A particle in a floor plan of 14 rectangles

· · · A ·
· · B C D
E F G H I
J K L M ·
N · · · ·

The columns are 1, 4, 2, 3 and 2 wide, and the rows, from the top, 2, 3, 4, 4 and 1 high. Bound the lowest eigenvalue λ of the continuum −∇² in the lettered region, with ψ = 0 on its walls. Then bound the probabilities of some well-occupied rectangles.

Bounds, including those on probabilities, are rounded outwards (lower ones down, upper ones up). Gaps and the probabilities' ranges come from the printed bounds.

Enlarging the region lowers λ, so the enclosing 12×14 box gives λ ≥ π²(1/144 + 1/196) ≥ 0.1188. Rounding it into a disc of the same area 116 also lowers it (Faber–Krahn), so λ ≥ 2.4048²π/116 ≥ 0.1566. Along a wall-to-wall chord of length ℓ, the kinetic energy is at least π²/ℓ² per unit probability. Summed over the axis-parallel chords through a point, 1/ℓ² is 1/169 + 1/144 = 313/24336 in H; 1/144 + 1/121 = 265/17424 in G; 1/169 + 1/100 = 269/16900 in M; 1/121 + 1/100 = 221/12100 in L; 1/144 + 1/81 = 25/1296 in E; 1/100 + 1/81 = 181/8100 in J; and no less in A, B, C, D, F, I, K and N. So λ ≥ 313π²/24336 ≥ 0.1269.

The inscribed 10×8 rectangle EFGHJKLM gives λ ≤ 41π²/1600 ≤ 0.2530. A better trial state mixes the normalized ground states of two rectangles, each extended by zero: u₁ on EFGHJKLM (10×8, level 0.2530) and u₂ on BCDGHI (7×7, level 0.4029). Where they overlap, (∫uᵢuⱼ, ∫∇uᵢ·∇uⱼ) is (0.176, −0.0256) for u₁u₂. These are rounded to the safe side, and ψ = 5u₁ + 2u₂ has ∫ψ² ≥ 32.52 and ∫|∇ψ|² ≤ 7.4246, so λ ≤ 0.2284.

Hersch's method gives each shared edge its own number p, and adds p∫ψ² over that edge to the energy on one side and −p∫ψ² on the other, which changes nothing in total. Each rectangle then separates into intervals with these Robin coefficients at their ends (∞ at walls), and λ is at least the lowest rectangle's level. The table gives each interval's two coefficients and its ground state, with rounded constants and coordinates measured within the rectangle, and adds up the exact levels, each rounded down.

rectangle | x ends: ground state | y ends: ground state | level ≥
A | (∞, ∞): sin(πx/3) | (−0.99, ∞): sinh(0.946(2−y)) | 1.096 − 0.895 = 0.201
B | (∞, −0.2): sin(0.632x) | (−0.51, ∞): sinh(0.443(3−y)) | 0.399 − 0.197 = 0.202
C | (0.2, 0.44): cos(0.419x − 0.45) | (−0.22, 0.99): sin(0.148(3−y) + 0.15) | 0.175 + 0.021 = 0.196
D | (−0.44, ∞): sin(0.296(2−x)) | (−0.21, ∞): sin(0.339(3−y)) | 0.087 + 0.114 = 0.201
E | (∞, −0.98): sin(0.244x) | (0, ∞): cos(πy/8) | 0.059 + 0.154 = 0.213
F | (0.98, −0.17): sin(0.131x + 0.13) | (0.06, ∞): sin(0.428(4−y)) | 0.017 + 0.182 = 0.199
G | (0.17, 0.03): cos(0.304x − 0.51) | (0.09, 0.51): sin(0.321(4−y) + 0.56) | 0.092 + 0.102 = 0.194
H | (−0.03, 0.53): sin(0.314(3−x) + 0.53) | (0.23, 0.22): cos(0.312y − 0.63) | 0.098 + 0.097 = 0.195
I | (−0.53, ∞): sinh(0.213(2−x)) | (∞, 0.21): sin(0.493y) | −0.046 + 0.243 = 0.197
J | (∞, −0.97): sin(0.299x) | (3.12, 0): cos(0.364(4−y)) | 0.089 + 0.132 = 0.221
K | (0.97, −0.06): sin(0.270x + 0.27) | (∞, −0.06): sin(0.350y) | 0.072 + 0.122 = 0.194
L | (0.06, 0.13): cos(0.302x − 0.20) | (∞, −0.09): sin(0.325y) | 0.090 + 0.105 = 0.195
M | (−0.13, ∞): sin(0.425(3−x)) | (∞, −0.23): sin(0.121y) | 0.180 + 0.014 = 0.194
N | (∞, ∞): sin(πx) | (∞, −3.12): sinh(3.11y) | 9.869 − 9.657 = 0.212

Hence λ ≥ 0.194, set by G, K and M. Subdividing tightens this. Each row below uses the optimal p on its grid for the lower bound, and Rayleigh–Ritz with piecewise biquadratic functions for the upper one. Graded parts grow as 1:3:5:… from both ends.

parts per side | numbers p | functions | lower | upper | gap/upper | time
1 | 18 | 37 | 0.196 | 0.215 | 8.8% | 8 ms
2 equal | 92 | 185 | 0.2035 | 0.2123 | 4.1% | 20 ms
4 equal | 408 | 817 | 0.2075 | 0.2116 | 1.9% | 60 ms
8 equal | 1712 | 3425 | 0.2095 | 0.2113 | 0.85% | 0.2 s
8 graded | 1712 | 3425 | 0.21016 | 0.21112 | 0.45% | 0.2 s
16 graded | 7008 | 14017 | 0.21081 | 0.21109 | 0.13% | 1.0 s

The certificate's 0.194 closes 69% of the gap between Faber–Krahn's 0.1566 and the upper bound 0.21109.

Add a potential ±v where the ground state has probability P. As a trial state it gives λ(±v) ≤ λ ± vP, so with λ ≤ 0.21109, Hersch's lower bounds on λ(+v) and λ(−v) confine P.

place | v | λ(+v) ≥ | λ(−v) ≥ | proved range of P | best trial state
H | 0.05 | 0.22069 | 0.19872 | 19.2% to 24.8% | 21.8%
G | 0.05 | 0.22083 | 0.19969 | 19.4% to 22.8% | 21.1%
F | 0.05 | 0.21820 | 0.20172 | 14.2% to 18.8% | 16.4%
K | 0.05 | 0.21679 | 0.20316 | 11.4% to 15.9% | 13.6%